A sum of squares for a compass model on an infinite decorated chain of four sites per cell

Each site has a spin ½ with Pauli matrices X, Y, Z, and a string is a product of these. H is the sum of h over all shifts of the site numbers by multiples of 4. Enclose the ground-state energy per cell, e₀, for
  (a) h = X₁X₃ − 3Y₂Y₃ + 2X₂X₄ − 3Z₂Z₅ − 3Z₃Z₄
  (b) h = −2X₁X₃ − 2Y₂Y₃ − X₂X₄ − 2Z₂Z₅ − Z₃Z₄
  (c) h = X₁X₃ + 3Z₂Z₃ + X₂X₄ + Y₂Y₅ + 3Y₃Y₄

Bounds are rounded outwards (lower ones down, upper ones up). Unless stated otherwise, percentages come from the rounded numbers as printed.

(a) Giving each term its own lowest eigenvalue, e₀ ≥ −12. The aim is to write the energy as a constant plus squares A†A, whose means cannot be negative. H is unchanged by shifts. Average the ground state over them, and write ≃ between operators that then have equal means. In A†A, two strings with real coefficients leave a cross term only if they commute, and a relative factor i reverses that. Take
  A₁ = 2X₁X₃ + 7Y₂Y₃ − X₂X₄ + 2Z₂Z₅ − 6Z₃Z₄ − 2iX₁Y₂Z₃ − iZ₂Y₃X₄ − 6iY₂X₃Z₄ − 3iX₂Z₃Y₄ − 2iX₂Y₃Z₅
    A₁†A₁ = 148 − 70Y₂Y₃ − 12X₁X₂Y₃Y₄ + 28X₁X₃ + 50X₂X₄ − 90Z₃Z₄ − 28Z₂Z₅ + 12Y₂Z₃Y₄Z₅
  A₂ = 1 + 5X₂X₄ + Z₃Z₄ − 2iZ₂Y₃X₄ + iX₁Y₃Z₄ + 6iY₂X₄Z₅
    A₂†A₂ = 68 + 10X₂X₄ + 2Z₃Z₄ − 20Y₂Y₃ + 10X₁X₂Y₃Y₄ − 60Z₂Z₅ + 2X₁X₃ − 12Y₂Z₃Y₄Z₅
Let W = A₁†A₁ + A₂†A₂, and compare it with the energy term by term:
operator | coefficient in W | in 30h
X₁X₃ | 28 + 2 = 30 | 30
Y₂Y₃ | −70 − 20 = −90 | −90
X₂X₄ | 50 + 10 = 60 | 60
Z₂Z₅ | −28 − 60 = −88 | −90
Z₃Z₄ | −90 + 2 = −88 | −90
X₁X₂Y₃Y₄ | −12 + 10 = −2 | 0
Y₂Z₃Y₄Z₅ | 12 − 12 = 0 | 0
1 | 148 + 68 = 216 | 0
So 30h ≃ W − 216 − 2Z₂Z₅ − 2Z₃Z₄ + 2X₁X₂Y₃Y₄. As ⟨W⟩ ≥ 0 and no string's mean exceeds 1 in size, e₀ ≥ (−216 − 2 − 2 − 2)/30 = −37/5 = −7.4.

For an upper bound, start from the uniform mixture with Z₃Z₄ = Z₂Z₅ = 1, repeated every four sites. With c = cos θ and s = sin θ, U = exp(iθG/2) has U†PU = cP + i·sPG if P anticommutes with G. Apply U, with all its repeats, in turn for
  G = Y₂X₃Z₄, c₁ = 15/17, s₁ = 8/17
  G = X₂Z₃Y₄, c₂ = 24/25, s₂ = 7/25
Only products of the fixed strings have nonzero means in the starting state, so ⟨X₁X₃⟩ = 0, ⟨Y₂Y₃⟩ = s₁ = 8/17, ⟨X₂X₄⟩ = −c₁s₂ = −21/85, ⟨Z₂Z₅⟩ = ⟨Z₃Z₄⟩ = c₁c₂ = 72/85. This gives ⟨h⟩ = −3·(8/17) + 2·(−21/85) − 3·(72/85) − 3·(72/85) = −594/85 ≤ −6.9882.

Hence −7.4 ≤ e₀ ≤ −6.9882, a gap of 5.9% of the trial energy's depth below the spectrum's mean (at 0). A ring of 12 sites gives −7.093 (uncertified). Of the unrounded lower bound's slack in that ring, in shares rounded to add up, the squares in turn hold 32%, 40%, and the leftover terms 28%.

(b) Term by term, e₀ ≥ −8. Average as before. Take
  A₁ = 2 − 5Z₃Z₄ − 2iY₂X₃Z₄ + 4iX₁Y₃Z₄
    A₁†A₁ = 49 − 20Z₃Z₄ − 20Y₂Y₃ − 40X₁X₃
  A₂ = 5X₂ − 2X₄ − 2iZ₂Y₃ + 4iY₂Z₅
    A₂†A₂ = 49 − 20X₂X₄ − 20Y₂Y₃ − 40Z₂Z₅
Let W = A₁†A₁ + A₂†A₂:
operator | in W | in 20h
X₁X₃ | −40 | −40
Y₂Y₃ | −20 − 20 = −40 | −40
X₂X₄ | −20 | −20
Z₂Z₅ | −40 | −40
Z₃Z₄ | −20 | −20
1 | 49 + 49 = 98 | 0
So 20h ≃ W − 98. As ⟨W⟩ ≥ 0, e₀ ≥ −49/10 = −4.9.

For an upper bound, take these blocks side by side (unnormalized, with Z = 1 on ↑), repeated every eight sites:
  3|↑↑↓⟩ + |↑↓↑⟩ + |↓↑↑⟩ on sites 1, 2 and 3, with ⟨Z₁⟩ = ⟨Z₂⟩ = 9/11, ⟨X₂⟩ = 0, ⟨Z₃⟩ = −7/11, ⟨X₁X₃⟩ = ⟨Y₂Y₃⟩ = 6/11
  |↓⟩ on site 4, with ⟨X₄⟩ = 0, ⟨Z₄⟩ = −1
  3|↑↑↓⟩ + |↑↓↑⟩ + |↓↑↑⟩ on sites 5, 6 and 7, with ⟨Z₅⟩ = ⟨Z₆⟩ = 9/11, ⟨X₆⟩ = 0, ⟨Z₇⟩ = −7/11, ⟨X₅X₇⟩ = ⟨Y₆Y₇⟩ = 6/11
  |↓⟩ on site 8, with ⟨X₈⟩ = 0, ⟨Z₈⟩ = −1
A term's mean is the product of its parts' means in the blocks. The terms of h and of its shift by 4 give e₀ ≤ [−2·(6/11) − 2·(6/11) − 2·(9/11)·(9/11) − (−7/11)·(−1) − 2·(6/11) − 2·(6/11) − 2·(9/11)·(9/11) − (−7/11)·(−1)]/2 = −503/121 ≤ −4.1570.

Hence −4.9 ≤ e₀ ≤ −4.1570, a gap of 18% of the trial energy's depth below the spectrum's mean (at 0). A ring of 12 sites gives −4.477. The squares hold 50%, 50%.

(c) Term by term, e₀ ≥ −9. Average as before. Take
  A₁ = 1 + 5X₂X₄ − 3iY₂Z₃X₄ + iX₁Z₃Y₄ + 4iZ₂X₄Y₅
    A₁†A₁ = 52 + 10X₂X₄ + 30Z₂Z₃ − 10X₁X₂Z₃Z₄ + 40Y₂Y₅
  A₂ = 3 + X₂X₄ + 4Y₃Y₄ − iY₂Z₃X₄ + 2iZ₂X₃Y₄ − iX₁Z₃Y₄
    A₂†A₂ = 32 + 6X₂X₄ + 24Y₃Y₄ + 18Z₂Z₃ + 2X₁X₂Z₃Z₄ + 8X₁X₃
Let W = A₁†A₁ + 5A₂†A₂:
operator | in W | in 40h
X₁X₃ | 5·8 = 40 | 40
Z₂Z₃ | 30 + 5·18 = 120 | 120
X₂X₄ | 10 + 5·6 = 40 | 40
Y₂Y₅ | 40 | 40
Y₃Y₄ | 5·24 = 120 | 120
X₁X₂Z₃Z₄ | −10 + 5·2 = 0 | 0
1 | 52 + 5·32 = 212 | 0
So 40h ≃ W − 212. Thus e₀ ≥ −53/10 = −5.3.

For an upper bound, start from the uniform mixture with Y₃Y₄ = Y₂Y₅ = −1, repeated every four sites. Apply U, with all its repeats, in turn for
  G = Z₂X₃Y₄, c₁ = 4/5, s₁ = −3/5
  G = Z₂X₄Y₅, c₂ = 24/25, s₂ = 7/25
  G = X₁Z₃Y₄, c₃ = 24/25, s₃ = 7/25
Then ⟨X₁X₃⟩ = −c₁c₂s₃ = −672/3125, ⟨Z₂Z₃⟩ = s₁ = −3/5, ⟨X₂X₄⟩ = −c₁s₂c₃ = −672/3125, ⟨Y₂Y₅⟩ = ⟨Y₃Y₄⟩ = −c₁c₂c₃ = −2304/3125. This gives ⟨h⟩ = −672/3125 + 3·(−3/5) − 672/3125 − 2304/3125 + 3·(−2304/3125) = −5.1792.

Hence −5.3 ≤ e₀ ≤ −5.1792, a gap of 2.3% of the trial energy's depth below the spectrum's mean (at 0). A ring of 12 sites gives −5.220. The squares hold 40%, 60%.